# Decoupling the two spins with squares of Cholesky vectors: the π electrons of the molecule C=BB(C)F

The molecule C₂H₅B₂F (SMILES C=BB(C)F, with its heavy atoms numbered from the left). Bond lengths in Å: C1–B2 1.39. We keep 4 electrons in 4 localized RHF/6-31G orbitals, and freeze the other 32. Filled in the mean field: 1 = p(F), 2 = π(C1–B2). Empty: 3 = p(B3), 4 = π*(C1–B2). The exchange integrals (pq|pq) listed below are rounded up, to keep the repulsion positive.

H = Σ h_pq E_pq + ½ Σ (pq|rs) (E_pq E_rs − δ_qr E_ps), where E_pq = a†_p↑ a_q↑ + a†_p↓ a_q↓. It is defined by these rounded integrals, in millihartree, with h_pq = h_qp and (pq|rs) = (qp|rs) = (rs|pq). Any others are zero.
h11 = −1816, h22 = −1071, h33 = −923, h44 = −787, h12 = −22, h13 = 121, h14 = −6, h23 = −22, h24 = 29, h34 = 89
(11|11) = 834, (11|22) = 165, (11|33) = 382, (11|44) = 172, (22|22) = 407, (22|33) = 225, (22|44) = 421, (33|33) = 481, (33|44) = 238, (44|44) = 460
(12|12) = 2, (13|13) = 57, (14|14) = 1, (23|23) = 20, (24|24) = 121, (34|34) = 7
(11|12) = 5, (11|13) = −145, (11|14) = 12, (11|23) = 32, (11|24) = −29, (11|34) = 10, (22|12) = −8, (22|13) = 14, (22|14) = −6, (22|23) = −39, (22|24) = 30, (22|34) = −2, (33|12) = 12, (33|13) = 22, (33|14) = 7, (33|23) = 49, (33|24) = −47, (33|34) = 17, (44|12) = −8, (44|13) = 15, (44|14) = −6, (44|23) = −39, (44|24) = 20, (44|34) = 1
(12|13) = 3, (12|14) = 1, (12|23) = 4, (12|24) = −6, (12|34) = 1, (13|14) = −1, (13|23) = 5, (13|24) = −4, (13|34) = 2, (14|23) = 2, (14|24) = −5, (14|34) = 1, (23|24) = −15, (23|34) = 2, (24|34) = −21

Proved bounds are rounded outwards, and the gaps between them come from the printed numbers. Means, estimates and other approximate numbers below are rounded one at a time, so a list of them can miss its exact total in the last digit, and one that shows as zero may just be small. The bounds and gains that are used to compare choices come from unrounded coefficients, so a proof with rounded ones can differ from them. Choices that are combined are tuned again together, so their gains do not simply add.

The aim is to bound the lowest energy E of 4 electrons from below. Every level has a state with two electrons of each spin. One spin then has 6 states, against 36 for both together. So the plan is to pay for the repulsion between opposite spins with squares, and to solve what is left for each spin exactly.

## A trial state

H is small enough to diagonalize numerically, so we use the ground state and its energy to choose a short trial state, allowing up to seven configurations and 26 determinants in all. For an upper bound, mix these configurations, where |20↑↓⟩ means a†_1↑ a†_1↓ a†_3↑ a†_4↓ acting on the vacuum, and so on:
φ1 = |2200⟩
φ2 = |2002⟩
φ3 = |20↑↓⟩ − |20↓↑⟩
φ4 = |0220⟩
φ5 = |2020⟩
The determinant |2200⟩ has the energy −2·1816 − 2·1071 + 834 + 407 + 4·165 − 2·2 = −3877. By the Slater–Condon rules, the lower triangle of ⟨φi|H + 3877|φj⟩ is
φ1: 0
φ2: 121, 651
φ3: −30, 222, 1328
φ4: 57, 0, 0, 1637
φ5: 20, 7, 254, 2, 1128
Take ψ = 50 φ1 − 10 φ2 + 3 φ3 − 2 φ4 − φ5. Then ⟨ψ|H + 3877|ψ⟩ = −73368 and ⟨ψ|ψ⟩ = 2623, so E ≤ −3877 − 73368/2623 ≤ −3904.9.

## The repulsion between the spins

For one spin, let δn1 be the occupation of orbital 1 less its value in φ1, let T12 = a†_1 a_2 + a†_2 a_1, and so on, and let X_pq be δn_p for p = q and T_pq for p < q. Then
H = −1571 + H↑ + H↓ + C, with C = Σ (pq|rs) X_pq↑ X_rs↓.
Here H↑ has all the terms that act only on up electrons, along with the mean field of the down electrons in φ1, and likewise H↓. Eliminate δn4, since the δn add up to zero, and factorize C by Cholesky's method, each time taking the largest remaining diagonal element among the T that excite φ1. Stop when that element is 2 millihartree or less. With the vectors rounded, and their weights lowered to keep the rest positive,
C = 118 L1↑ L1↓ + 56 L2↑ L2↓ + 17 L3↑ L3↓ + C′
L1 = T24 − 0.4 δn1 + 0.08 δn2 − 0.55 δn3 − 0.05 T12 − 0.03 T13 − 0.04 T14 − 0.12 T23 − 0.17 T34
L2 = T13 − 2.84 δn1 − 0.01 δn2 + 0.09 δn3 + 0.05 T12 − 0.02 T14 + 0.08 T23 − 0.01 T24 + 0.02 T34
L3 = T23 + 4.35 δn1 + 0.07 δn2 + 4.45 δn3 + 0.17 T12 + 0.01 T13 + 0.08 T14 − 0.04 T24 − 0.03 T34
Exact elimination shows that the matrix of C′ is positive too, so C′ is a sum of more such terms.

## The plain squares

The square (L↑ + L↓)² shows that L↑ L↓ ≥ −½ L↑² − ½ L↓². Using this for every term cancels the repulsion within each spin too, and leaves each spin the one-electron operator
F = −1252.5 − 265 δn1 − 202 δn2 + 8.5 δn3 + 104.5 δn4 − 26.5 T12 − 82 T13 + 5 T14 − 32 T23 + 4.5 T24 + 104 T34
Its lowest eigenvalue, rounded down and checked in exact arithmetic, gives Onsager's bound, E ≥ −1571 − 2·1280.9 = −4132.8, which is about 227.9 below the upper bound. In φ1, each T_ia from a filled to an empty orbital has ⟨T_ia²⟩ = 1, so these squares have the mean Σ (ia|ia) = 57 + 1 + 20 + 121 = 199.

## Squares that nearly vanish

Let A be the anti-Hermitian partner of L, with a†_i a_a − a†_a a_i in place of each such T_ia, and no other terms. Then L + A annihilates φ1. For any w > 0 and any y,
w |L↑ + y A↑ + L↓/4w|² = ½ L↑ L↓ + w |L↑ + y A↑|² + L↓²/16w,
where |B|² = B†B, and the same square with the spins exchanged pays for the other half. The plain square has w = ¼ and y = 0. With y near 1, a larger w lowers φ1 less, but lowers the state that L excites more. Suppose that L has the weight K, and that the state excited by its first T lies Δ above φ1 in F. If nothing else mattered, the best values would be w = √(Δ² + K²)/4K and y = Δ/√(Δ² + K²), and would raise the bound by K + Δ − √(Δ² + K²).

That estimate takes each vector alone, and ignores all other states and terms. The last column is what each really adds to those above it, with every w and y tuned (computed, not proved).

| vector | K | Δ | estimated w | estimated gain | computed gain |
| --- | --- | --- | --- | --- | --- |
| L1 | 118 | 306.5 | 0.7 | 96.1 | 74.3 |
| L2 | 56 | 273.5 | 1.2 | 50.3 | 69.8 |
| L3 | 17 | 210.5 | 3.1 | 16.3 | 35.9 |

Treat L1, L2 and L3, and keep the plain squares for the rest. Each spin is then left with the matrix F − Σ K (w |L + y A|² + L²/16w − ½ L²). Rounding can spoil the best w and y, so for a proof we tune them three times, with different safety margins, and keep the best rounded set.
Tuning gives (w, y) = (0.4, 0.78) for L1, (w, y) = (0.46, 1.19) for L2 and (w, y) = (0.32, 1.37) for L3. With one spin's occupations written in a row, the diagonal elements of its matrix are then about
1100: −1190, 1010: −1077, 0110: −1090, 1001: −1036, 0101: −928, 0011: −960
Its lowest eigenvector has a weight of about 0.96 on the mean field, and its lowest eigenvalue is at least −1191.6. So E ≥ −1571 − 2·1191.6 = −3954.2.

The lower bound is at most 49.3 below the upper bound. Evaluating each nonnegative part in ψ shows where that slack lies.

| part | slack |
| --- | --- |
| the squares for L1 | 7.0 |
| the squares for L2 | 14.8 |
| the squares for L3 | 8.8 |
| the plain squares for the rest of C | 6.4 |
| each spin's matrix, above its lowest eigenvalue | 12.2 |
| rounding of the total and of the rows above | 0.1 |

## Recentring

Each spin can now move away from the mean field without paying for the repulsion between the two spins' displacements. To make it pay, measure each X from a new centre x. Then
C = Σ (pq|rs) [(X↑ − x)_pq (X↓ − x)_rs + x_pq (X↑ + X↓ − x)_rs].
Treat the first term as before, with the same A, and give each spin its own linear term and half of the constant. The best centres are the means of the X in the lowest state, or mixture of states, that results.

In the present eigenvector, the largest means are about 0.27 for T13, 0.18 for T23 and −0.14 for T24. A numerical search leads to the centres −0.03 for δn1, −0.1 for δn2, 0.06 for δn3, 0.07 for δn4, 0.09 for T12, 0.04 for T13, −0.03 for T14, 0.05 for T23 and −0.12 for T34.
Tuning gives (w, y) = (0.46, 0.84) for L1, (w, y) = (0.57, 1.01) for L2 and (w, y) = (0.33, 0.99) for L3. With one spin's occupations written in a row, the diagonal elements of its matrix are then about
1100: −1185, 1010: −1038, 0110: −1074, 1001: −1064, 0101: −944, 0011: −968
Its lowest eigenvector has a weight of about 1.00 on the mean field, and its lowest eigenvalue is at least −1185.4. So E ≥ −1571 − 2·1185.4 = −3941.8.

The lower bound is at most 36.9 below the upper bound. Evaluating each nonnegative part in ψ shows where that slack lies.

| part | slack |
| --- | --- |
| the squares for L1 | 3.5 |
| the squares for L2 | 12.5 |
| the squares for L3 | 8.2 |
| the plain squares for the rest of C | 6.6 |
| each spin's matrix, above its lowest eigenvalue | 6.0 |
| rounding of the total and of the rows above | 0.1 |

## Result

So −3941.8 ≤ E ≤ −3904.9 is proved for this Hamiltonian. The window is 36.9 millihartree wide, against the 27.9 by which the upper bound lies below the mean-field determinant. Diagonalizing in floating point gives E ≈ −3905.7, which isn't part of the proof.

# The same method for the π electrons of the molecule C=BB(C)F with its B3–F bond stretched to 1.80 Å

The molecule C₂H₅B₂F (SMILES C=BB(C)F, with its heavy atoms numbered from the left), with its B3–F bond stretched from 1.34 to 1.80 Å. Bond lengths in Å: C1–B2 1.39. We keep 4 electrons in 4 localized RHF/6-31G orbitals, and freeze the other 32. Filled in the mean field: 1 = p(F), 2 = π(C1–B2). Empty: 3 = p(B3), 4 = π*(C1–B2). The exchange integrals (pq|pq) listed below are rounded up, to keep the repulsion positive.

H = Σ h_pq E_pq + ½ Σ (pq|rs) (E_pq E_rs − δ_qr E_ps), where E_pq = a†_p↑ a_q↑ + a†_p↓ a_q↓. It is defined by these rounded integrals, in millihartree, with h_pq = h_qp and (pq|rs) = (qp|rs) = (rs|pq). Any others are zero.
h11 = −1698, h22 = −1050, h33 = −827, h44 = −762, h12 = −9, h13 = 81, h14 = −4, h23 = −8, h24 = 21, h34 = 91
(11|11) = 861, (11|22) = 148, (11|33) = 284, (11|44) = 150, (22|22) = 402, (22|33) = 232, (22|44) = 421, (33|33) = 476, (33|44) = 239, (44|44) = 461
(12|12) = 1, (13|13) = 21, (14|14) = 1, (23|23) = 25, (24|24) = 121, (34|34) = 8
(11|12) = 2, (11|13) = −98, (11|14) = 9, (11|23) = 26, (11|24) = −23, (11|34) = 7, (22|12) = −6, (22|13) = 10, (22|14) = −4, (22|23) = −43, (22|24) = 26, (22|34) = −2, (33|12) = 7, (33|13) = 22, (33|14) = 3, (33|23) = 54, (33|24) = −47, (33|34) = 18, (44|12) = −6, (44|13) = 11, (44|14) = −5, (44|23) = −45, (44|24) = 24, (44|34) = −1
(12|13) = 1, (12|23) = 3, (12|24) = −4, (12|34) = 1, (13|14) = −1, (13|23) = 3, (13|24) = −2, (13|34) = 1, (14|23) = 1, (14|24) = −3, (14|34) = 1, (23|24) = −16, (23|34) = 3, (24|34) = −25

The aim is to bound the lowest energy E of 4 electrons from below. Every level has a state with two electrons of each spin. One spin then has 6 states, against 36 for both together.

## A trial state

H is small enough to diagonalize numerically, so we use the ground state and its energy to choose a short trial state, allowing up to seven configurations and 26 determinants in all. For an upper bound, mix these configurations, where |20↑↓⟩ means a†_1↑ a†_1↓ a†_3↑ a†_4↓ acting on the vacuum, and so on:
φ1 = |2200⟩
φ2 = |2002⟩
φ3 = |20↑↓⟩ − |20↓↑⟩
φ4 = |2020⟩
The determinant |2200⟩ has the energy −2·1698 − 2·1050 + 861 + 402 + 4·148 − 2·1 = −3643. By the Slater–Condon rules, the lower triangle of ⟨φi|H + 3643|φj⟩ is
φ1: 0
φ2: 121, 643
φ3: −32, 210, 1224
φ4: 25, 8, 248, 1024
Take ψ = 50 φ1 − 10 φ2 + 3 φ3 − 2 φ4. Then ⟨ψ|H + 3643|ψ⟩ = −71444 and ⟨ψ|ψ⟩ = 2622, so E ≤ −3643 − 71444/2622 ≤ −3670.2.

## The repulsion between the spins

For one spin, let δn1 be the occupation of orbital 1 less its value in φ1, let T12 = a†_1 a_2 + a†_2 a_1, and so on, and let X_pq be δn_p for p = q and T_pq for p < q. Then
H = −1559 + H↑ + H↓ + C, with C = Σ (pq|rs) X_pq↑ X_rs↓.
Eliminate δn4, since the δn add up to zero, and factorize C by Cholesky's method, each time taking the largest remaining diagonal element among the T that excite φ1. Stop when that element is 2 millihartree or less. With the vectors rounded, and their weights lowered to keep the rest positive,
C = 118 L1↑ L1↓ + 22 L2↑ L2↓ + 20 L3↑ L3↓ + C′
L1 = T24 − 0.39 δn1 + 0.02 δn2 − 0.59 δn3 − 0.03 T12 − 0.02 T13 − 0.02 T14 − 0.13 T23 − 0.21 T34
L2 = T23 + 2.83 δn1 + 0.1 δn2 + 3.91 δn3 + 0.11 T12 + 0.12 T13 + 0.03 T14 − 0.03 T24 − 0.01 T34
L3 = T13 − 5.69 δn1 − 0.06 δn2 − 0.03 δn3 + 0.03 T12 − 0.05 T14 + 0.02 T24 + 0.03 T34
Exact elimination shows that the matrix of C′ is positive too, so C′ is a sum of more such terms.

## The plain squares

The square (L↑ + L↓)² shows that L↑ L↓ ≥ −½ L↑² − ½ L↓². Using this for every term cancels the repulsion within each spin too, and leaves each spin the one-electron operator
F = −1126 − 122 δn1 − 224.5 δn2 − 60 δn3 + 84.5 δn4 − 15 T12 − 59 T13 + 5.5 T14 − 35.5 T23 + 0.5 T24 + 101 T34
Its lowest eigenvalue, rounded down and checked in exact arithmetic, gives Onsager's bound, E ≥ −1559 − 2·1178.7 = −3916.4, which is about 246.2 below the upper bound. In φ1, each T_ia from a filled to an empty orbital has ⟨T_ia²⟩ = 1, so these squares have the mean Σ (ia|ia) = 21 + 1 + 25 + 121 = 168.

## Squares that nearly vanish

The last column is what each really adds to those above it, with every w and y tuned (computed, not proved).

| vector | K | Δ | estimated w | estimated gain | computed gain |
| --- | --- | --- | --- | --- | --- |
| L1 | 118 | 309 | 0.7 | 96.2 | 70.2 |
| L2 | 22 | 164.5 | 1.9 | 20.5 | 14.3 |
| L3 | 20 | 62 | 0.8 | 16.9 | 36.7 |

Treat L1, L2 and L3, and keep the plain squares for the rest.
Tuning gives (w, y) = (0.45, 0.89) for L1, (w, y) = (0.26, 0.69) for L2 and (w, y) = (0.26, 1.29) for L3. With one spin's occupations written in a row, the diagonal elements of its matrix are then about
1100: −1073, 1010: −979, 0110: −1045, 1001: −960, 0101: −916, 0011: −938
Its lowest eigenvector has a weight of about 0.09 on the mean field, and its lowest eigenvalue is at least −1118.2. So E ≥ −1559 − 2·1118.2 = −3795.4.

The lower bound is at most 125.2 below the upper bound.

| part | slack |
| --- | --- |
| the squares for L1 | 3.1 |
| the squares for L2 | 11.8 |
| the squares for L3 | 10.5 |
| the plain squares for the rest of C | 6.1 |
| each spin's matrix, above its lowest eigenvalue | 93.7 |

## Recentring

Each spin can now move away from the mean field without paying for the repulsion between the two spins' displacements. To make it pay, measure each X from a new centre x.

In the present eigenvector, the largest means are about −0.84 for δn1, 0.66 for δn3 and −0.79 for T34. A numerical search leads to the centres −0.04 for δn1, −0.12 for δn2, 0.09 for δn3, 0.07 for δn4, 0.13 for T12, 0.08 for T13, −0.09 for T14, 0.03 for T23 and −0.16 for T34.
Tuning gives (w, y) = (0.46, 0.84) for L1, (w, y) = (0.32, 0.89) for L2 and (w, y) = (0.35, 1.2) for L3. With one spin's occupations written in a row, the diagonal elements of its matrix are then about
1100: −1075, 1010: −943, 0110: −979, 1001: −954, 0101: −896, 0011: −871
Its lowest eigenvector has a weight of about 0.12 on the mean field, and its lowest eigenvalue is at least −1075.4. So E ≥ −1559 − 2·1075.4 = −3709.8.

The lower bound is at most 39.6 below the upper bound.

| part | slack |
| --- | --- |
| the squares for L1 | 3.4 |
| the squares for L2 | 12.2 |
| the squares for L3 | 11.7 |
| the plain squares for the rest of C | 6.6 |
| each spin's matrix, above its lowest eigenvalue | 5.6 |
| rounding of the total and of the rows above | 0.1 |

## Result

So −3709.8 ≤ E ≤ −3670.2 is proved for this Hamiltonian. The window is 39.6 millihartree wide, against the 27.2 by which the upper bound lies below the mean-field determinant. Diagonalizing in floating point gives E ≈ −3670.7, which isn't part of the proof.

# The same method for the π electrons of the molecule C=BB(C)F with its B3–F bond stretched to 3.15 Å

The molecule C₂H₅B₂F (SMILES C=BB(C)F, with its heavy atoms numbered from the left), with its B3–F bond stretched from 1.34 to 3.15 Å. Bond lengths in Å: C1–B2 1.39. We keep 4 electrons in 4 localized RHF/6-31G orbitals, and freeze the other 32. Filled in the mean field: 1 = p(F), 2 = π(C1–B2). Empty: 3 = p(B3), 4 = π*(C1–B2). The exchange integrals (pq|pq) listed below are rounded up, to keep the repulsion positive.

H = Σ h_pq E_pq + ½ Σ (pq|rs) (E_pq E_rs − δ_qr E_ps), where E_pq = a†_p↑ a_q↑ + a†_p↓ a_q↓. It is defined by these rounded integrals, in units of 5 millihartree, with h_pq = h_qp and (pq|rs) = (qp|rs) = (rs|pq). Any others are zero.
h11 = −295, h22 = −202, h33 = −139, h44 = −145, h13 = 3, h23 = 4, h24 = 2, h34 = 19
(11|11) = 176, (11|22) = 22, (11|33) = 32, (11|44) = 22, (22|22) = 79, (22|33) = 49, (22|44) = 84, (33|33) = 94, (33|44) = 48, (44|44) = 93
(13|13) = 1, (23|23) = 7, (24|24) = 24, (34|34) = 2
(11|13) = −4, (11|23) = 3, (11|24) = −3, (11|34) = 1, (22|13) = 1, (22|23) = −9, (22|24) = 3, (33|13) = 1, (33|23) = 12, (33|24) = −9, (33|34) = 4, (44|23) = −11, (44|24) = 7, (44|34) = −1
(23|24) = −3, (23|34) = 1, (24|34) = −6

The aim is to bound the lowest energy E of 4 electrons from below. Every level has a state with two electrons of each spin. One spin then has 6 states, against 36 for both together.

## A trial state

H is small enough to diagonalize numerically, so we use the ground state and its energy to choose a short trial state, allowing up to seven configurations and 26 determinants in all. For an upper bound, mix these configurations, where |20↑↓⟩ means a†_1↑ a†_1↓ a†_3↑ a†_4↓ acting on the vacuum, and so on:
φ1 = |2200⟩
φ2 = |2002⟩
φ3 = |20↑↓⟩ − |20↓↑⟩
φ4 = |2020⟩
φ5 = |2↑0↓⟩ − |2↓0↑⟩
The determinant |2200⟩ has the energy −2·295 − 2·202 + 176 + 79 + 4·22 = −651. By the Slater–Condon rules, the lower triangle of ⟨φi|H + 651|φj⟩ is
φ1: 0
φ2: 24, 128
φ3: −6, 40, 220
φ4: 7, 2, 50, 179
φ5: −2, 6, −14, 2, 172
Take ψ = 50 φ1 − 10 φ2 + 4 φ3 − 3 φ4 + φ5. Then ⟨ψ|H + 651|ψ⟩ = −15121 and ⟨ψ|ψ⟩ = 2643, so E ≤ −651 − 15121/2643 ≤ −656.72.

## The repulsion between the spins

For one spin, let δn1 be the occupation of orbital 1 less its value in φ1, let T12 = a†_1 a_2 + a†_2 a_1, and so on, and let X_pq be δn_p for p = q and T_pq for p < q. Then
H = −299 + H↑ + H↓ + C, with C = Σ (pq|rs) X_pq↑ X_rs↓.
Eliminate δn4, since the δn add up to zero, and factorize C by Cholesky's method, each time taking the largest remaining diagonal element among the T that excite φ1. With the vectors rounded, and their weights lowered to keep the rest positive,
C = 23.8 L1↑ L1↓ + 6.5 L2↑ L2↓ + 0.9 L3↑ L3↓ + C′
L1 = T24 − 0.42 δn1 − 0.17 δn2 − 0.67 δn3 − 0.13 T23 − 0.25 T34
L2 = T23 + 1.92 δn1 + 0.22 δn2 + 3.17 δn3 + 0.01 T24 + 0.03 T34
L3 = T13 − 4 δn1 + δn2 + δn3
Exact elimination shows that the matrix of C′ is positive too, so C′ is a sum of more such terms.

## The plain squares

The square (L↑ + L↓)² shows that L↑ L↓ ≥ −½ L↑² − ½ L↓². Using this for every term cancels the repulsion within each spin too, and leaves each spin the one-electron operator
F = −192 + 12.5 δn1 − 55 δn2 − 29 δn3 + 7.5 δn4 − 1.5 T13 − 6.5 T23 − 3.5 T24 + 21 T34
Its lowest eigenvalue, rounded down and checked in exact arithmetic, gives Onsager's bound, E ≥ −299 − 2·243.59 = −786.18, which is about 129.46 below the upper bound. In φ1, each T_ia from a filled to an empty orbital has ⟨T_ia²⟩ = 1, so these squares have the mean Σ (ia|ia) = 1 + 7 + 24 = 32.

## Squares that nearly vanish

The last column is what each really adds to those above it, with every w and y tuned (computed, not proved).

| vector | K | Δ | estimated w | estimated gain | computed gain |
| --- | --- | --- | --- | --- | --- |
| L1 | 23.8 | 62.5 | 0.7 | 19.42 | 10.79 |
| L2 | 6.5 | 26 | 1.0 | 5.70 | 2.14 |
| L3 | 0.9 | −41.5 | no room | no room | 0.23 |

Treat L1, and keep the plain squares for the rest.
Tuning gives (w, y) = (0.5, 0.94) for L1. With one spin's occupations written in a row, the diagonal elements of its matrix are then about
1100: −183.0, 1010: −167.5, 0110: −225.0, 1001: −165.6, 0101: −197.6, 0011: −207.5
Its lowest eigenvector has a weight of about 0.00 on the mean field, and its lowest eigenvalue is at least −238.2. So E ≥ −299 − 2·238.2 = −775.4.

The lower bound is at most 118.68 below the upper bound.

| part | slack |
| --- | --- |
| the squares for L1 | 0.70 |
| the plain squares for the rest of C | 7.85 |
| each spin's matrix, above its lowest eigenvalue | 110.13 |

## Recentring

Each spin can now move away from the mean field without paying for the repulsion between the two spins' displacements. To make it pay, measure each X from a new centre x.

In the present eigenvector, the largest means are about −1.00 for δn1, 0.75 for δn3 and −0.85 for T34. With every vector treated, and the centres tuned to suit, going back to the plain square would lose about 4.55 for L2 and 0.12 for L3 (computed, not proved). So treat L2 too. For that choice, a numerical search leads to the centres −0.14 for δn1, −0.14 for δn2, 0.17 for δn3, 0.11 for δn4, 0.15 for T13, 0.01 for T24 and −0.26 for T34.
Tuning gives (w, y) = (0.42, 0.81) for L1 and (w, y) = (0.32, 0.86) for L2. With one spin's occupations written in a row, the diagonal elements of its matrix are then about
1100: −186.4, 1010: −166.8, 0110: −171.0, 1001: −158.0, 0101: −151.0, 0011: −145.7
Its lowest eigenvector has a weight of about 0.39 on the mean field, and its lowest eigenvalue is at least −186.46. So E ≥ −299 − 2·186.46 = −671.92.

The lower bound is at most 15.20 below the upper bound.

| part | slack |
| --- | --- |
| the squares for L1 | 1.18 |
| the squares for L2 | 3.21 |
| the plain squares for the rest of C | 9.73 |
| each spin's matrix, above its lowest eigenvalue | 1.07 |
| rounding of the total and of the rows above | 0.01 |

## Result

So −671.92 ≤ E ≤ −656.72 is proved for this Hamiltonian. The window is 15.20 wide (about 76 millihartree), against the 5.72 by which the upper bound lies below the mean-field determinant. Diagonalizing in floating point gives E ≈ −656.78, which isn't part of the proof.

# The same method for two C–N σ bonds and one lone pair of N-methylacetamide with its N–C3 bond stretched to 1.95 Å

N-methylacetamide (C₃H₇NO, SMILES CNC(C)=O, with its heavy atoms numbered from the left), with its N–C3 bond stretched from 1.35 to 1.95 Å. Bond lengths in Å: C1–N 1.44. We keep 6 electrons in 5 localized RHF/6-31G orbitals, and freeze the other 34. Filled in the mean field: 1 = σ(N–C3), 2 = σ(C1–N), 3 = p(N). Empty: 4 = σ*(C1–N), 5 = σ*(N–C3). The exchange integrals (pq|pq) listed below are rounded up, to keep the repulsion positive.

H = Σ h_pq E_pq + ½ Σ (pq|rs) (E_pq E_rs − δ_qr E_ps), where E_pq = a†_p↑ a_q↑ + a†_p↓ a_q↓. It is defined by these rounded integrals, in millihartree, with h_pq = h_qp and (pq|rs) = (qp|rs) = (rs|pq). Any others are zero.
h11 = −2935, h22 = −3409, h33 = −2960, h44 = −2282, h55 = −2201, h12 = −213, h14 = 34, h15 = −554, h24 = 493, h25 = 12, h45 = −34
(11|11) = 589, (11|22) = 422, (11|33) = 487, (11|44) = 399, (11|55) = 534, (22|22) = 736, (22|33) = 539, (22|44) = 665, (22|55) = 377, (33|33) = 625, (33|44) = 498, (33|55) = 424, (44|44) = 658, (44|55) = 358, (55|55) = 558
(12|12) = 23, (13|13) = 44, (14|14) = 20, (15|15) = 158, (23|23) = 52, (24|24) = 166, (25|25) = 21, (34|34) = 25, (35|35) = 19, (45|45) = 17
(11|12) = 29, (11|14) = 8, (11|15) = 57, (11|24) = −101, (11|25) = 29, (11|45) = 7, (22|12) = 24, (22|14) = −35, (22|15) = 127, (22|24) = −63, (22|25) = −25, (22|45) = 10, (33|12) = 31, (33|14) = −3, (33|15) = 141, (33|24) = −136, (33|25) = −5, (33|45) = 24, (44|12) = 15, (44|14) = −29, (44|15) = 121, (44|24) = −22, (44|25) = −24, (44|45) = 11, (55|12) = 14, (55|14) = 10, (55|15) = −13, (55|24) = −89, (55|25) = 26, (55|45) = 6
(12|14) = −14, (12|15) = 23, (12|24) = −22, (12|25) = 16, (12|45) = −11, (13|23) = 26, (13|34) = −12, (13|35) = 24, (14|15) = −6, (14|24) = −8, (14|25) = −8, (14|45) = 14, (15|24) = −53, (15|25) = −10, (15|45) = 14, (23|34) = −30, (23|35) = 10, (24|25) = −4, (24|45) = −17, (25|45) = −14, (34|35) = −5

The aim is to bound the lowest energy E of 6 electrons from below. Every level has a state with three electrons of each spin. One spin then has 10 states, against 100 for both together.

## A trial state

H is small enough to diagonalize numerically, so we use the ground state and its energy to choose a short trial state, allowing up to seven configurations and 26 determinants in all. For an upper bound, mix these configurations, where |↑↓202⟩ means a†_1↑ a†_2↓ a†_3↑ a†_3↓ a†_5↑ a†_5↓ acting on the vacuum, and so on:
φ1 = |22200⟩
φ2 = |02202⟩
φ3 = |20220⟩
φ4 = |↑↑2↓↓⟩ − 2|↑↓2↑↓⟩ + |↑↓2↓↑⟩ + |↓↑2↑↓⟩ − 2|↓↑2↓↑⟩ + |↓↓2↑↑⟩
φ5 = |↑↓202⟩ − |↓↑202⟩
φ6 = |00222⟩
φ7 = |22020⟩
The determinant |22200⟩ has the energy −2·2935 − 2·3409 − 2·2960 + 589 + 736 + 625 + 4·422 + 4·487 + 4·539 − 2·23 − 2·44 − 2·52 = −11104. By the Slater–Condon rules, the lower triangle of ⟨φi|H + 11104|φj⟩ is
φ1: 0
φ2: 158, 1059
φ3: 166, 0, 1980
φ4: −318, −252, −252, 19608
φ5: 20, −230, 0, −288, 2646
φ6: 0, 166, 158, −318, −16, 3057
φ7: 25, 0, 52, 0, 0, 0, 1361
Take ψ = 200 φ1 − 29 φ2 − 16 φ3 + 3 φ4 − 4 φ5 + 3 φ6 − 3 φ7. Then ⟨ψ|H + 11104|ψ⟩ = −1705539 and ⟨ψ|ψ⟩ = 41255, so E ≤ −11104 − 1705539/41255 ≤ −11145.3.

## The repulsion between the spins

For one spin, let δn1 be the occupation of orbital 1 less its value in φ1, let T12 = a†_1 a_2 + a†_2 a_1, and so on, and let X_pq be δn_p for p = q and T_pq for p < q. Then
H = −4846 + H↑ + H↓ + C, with C = Σ (pq|rs) X_pq↑ X_rs↓.
Eliminate δn5, since the δn add up to zero, and factorize C by Cholesky's method, each time taking the largest remaining diagonal element among the T that excite φ1. With the vectors rounded, and their weights lowered to keep the rest positive,
C = 163 L1↑ L1↓ + 139 L2↑ L2↓ + 24 L3↑ L3↓ + 19 L4↑ L4↓ + 17 L5↑ L5↓ + 15 L6↑ L6↓ + C′
L1 = T24 − 0.07 δn1 + 0.16 δn2 − 0.28 δn3 + 0.4 δn4 − 0.13 T12 − 0.05 T14 − 0.32 T15 − 0.02 T25 − 0.1 T45
L2 = T15 + 0.47 δn1 + 1.05 δn2 + 0.99 δn3 + 1.1 δn4 + 0.11 T12 − 0.06 T14 − 0.01 T24 − 0.08 T25 + 0.06 T45
L3 = T34 − 0.48 T13 − 1.2 T23 − 0.2 T35
L4 = T25 + 0.4 δn1 − 1.94 δn2 − 1.04 δn3 − 1.82 δn4 + 0.84 T12 − 0.44 T14 − 0.04 T24 − 0.68 T45
L5 = T35 + 1.2 T13 + 0.24 T23 − 0.01 T34
L6 = T14 + 0.3 δn1 − 3.32 δn2 − 1.02 δn3 − 2.71 δn4 − 0.46 T12 − 0.02 T15 − 0.02 T24 − 0.03 T25 + 0.52 T45
Exact elimination shows that the matrix of C′ is positive too, so C′ is a sum of more such terms.

## The plain squares

The square (L↑ + L↓)² shows that L↑ L↓ ≥ −½ L↑² − ½ L↓². Using this for every term cancels the repulsion within each spin too, and leaves each spin the one-electron operator
F = −3333.5 − 356 δn1 − 514 δn2 − 40.5 δn3 + 399 δn4 + 82.5 δn5 − 75.5 T12 − 5.5 T14 + 47 T15 − 35.5 T24 + 1.5 T25 + 47 T45
Its lowest eigenvalue, rounded down and checked in exact arithmetic, gives Onsager's bound, E ≥ −4846 − 2·3340 = −11526, which is about 380.7 below the upper bound. In φ1, each T_ia from a filled to an empty orbital has ⟨T_ia²⟩ = 1, so these squares have the mean Σ (ia|ia) = 20 + 158 + 166 + 21 + 25 + 19 = 409.

## Squares that nearly vanish

The last column is what each really adds to those above it, with every w and y tuned (computed, not proved).

| vector | K | Δ | estimated w | estimated gain | computed gain |
| --- | --- | --- | --- | --- | --- |
| L1 | 163 | 913 | 1.4 | 148.6 | 145.5 |
| L2 | 139 | 438.5 | 0.8 | 117.5 | 99.5 |
| L3 | 24 | 439.5 | 4.6 | 23.3 | 24.3 |
| L4 | 19 | 596.5 | 7.9 | 18.7 | 19.7 |
| L5 | 17 | 123 | 1.8 | 15.8 | 5.2 |
| L6 | 15 | 755 | 12.6 | 14.9 | 10.2 |

Treat L1, L2, L3, L4, L5 and L6, and keep the plain squares for the rest.
Tuning gives (w, y) = (0.73, 0.95) for L1, (w, y) = (0.44, 1) for L2, (w, y) = (0.4, 0.99) for L3, (w, y) = (0.45, 1.16) for L4, (w, y) = (0.29, 0.67) for L5 and (w, y) = (0.47, 0.98) for L6. With one spin's occupations written in a row, the lowest diagonal elements of its matrix are then about
11100: −3183, 11010: −2894, 10110: −2754, 11001: −3169, 10101: −2800, 01101: −3062, 10011: −2790, 01011: −2803
Its lowest eigenvector has a weight of about 0.00 on the mean field, and its lowest eigenvalue is at least −3188. So E ≥ −4846 − 2·3188 = −11222.

The lower bound is at most 76.7 below the upper bound.

| part | slack |
| --- | --- |
| the squares for L1 | 8.2 |
| the squares for L2 | 12.2 |
| the squares for L3 | 7.5 |
| the squares for L4 | 6.8 |
| the squares for L5 | 8.7 |
| the squares for L6 | 4.2 |
| the plain squares for the rest of C | 10.8 |
| each spin's matrix, above its lowest eigenvalue | 18.3 |

## Recentring

Each spin can now move away from the mean field without paying for the repulsion between the two spins' displacements. To make it pay, measure each X from a new centre x.

In the present eigenvector, the largest means are about −1.00 for δn3, 0.95 for δn5 and −0.42 for T45. A numerical search leads to the centres −0.02 for δn1, −0.01 for δn2, −0.1 for δn3, 0.02 for δn4, 0.11 for δn5, 0.01 for T12, −0.01 for T14, 0.07 for T15, 0.01 for T24, −0.04 for T25 and −0.05 for T45.
Tuning gives (w, y) = (0.89, 0.91) for L1, (w, y) = (0.57, 0.94) for L2, (w, y) = (0.56, 0.96) for L3, (w, y) = (0.57, 1.04) for L4, (w, y) = (0.37, 0.8) for L5 and (w, y) = (0.62, 1.01) for L6. With one spin's occupations written in a row, the lowest diagonal elements of its matrix are then about
11100: −3175, 11010: −2904, 10110: −2828, 11001: −3154, 10101: −2823, 01101: −3116, 10011: −2866, 01011: −2889
Its lowest eigenvector has a weight of about 1.00 on the mean field, and its lowest eigenvalue is at least −3176.7. So E ≥ −4846 − 2·3176.7 = −11199.4.

The lower bound is at most 54.1 below the upper bound.

| part | slack |
| --- | --- |
| the squares for L1 | 6.6 |
| the squares for L2 | 6.3 |
| the squares for L3 | 5.4 |
| the squares for L4 | 5.6 |
| the squares for L5 | 6.7 |
| the squares for L6 | 3.3 |
| the plain squares for the rest of C | 13.5 |
| each spin's matrix, above its lowest eigenvalue | 6.6 |
| rounding of the total and of the rows above | 0.1 |

## Result

So −11199.4 ≤ E ≤ −11145.3 is proved for this Hamiltonian. The window is 54.1 millihartree wide, against the 41.3 by which the upper bound lies below the mean-field determinant. Diagonalizing in floating point gives E ≈ −11147.0, which isn't part of the proof.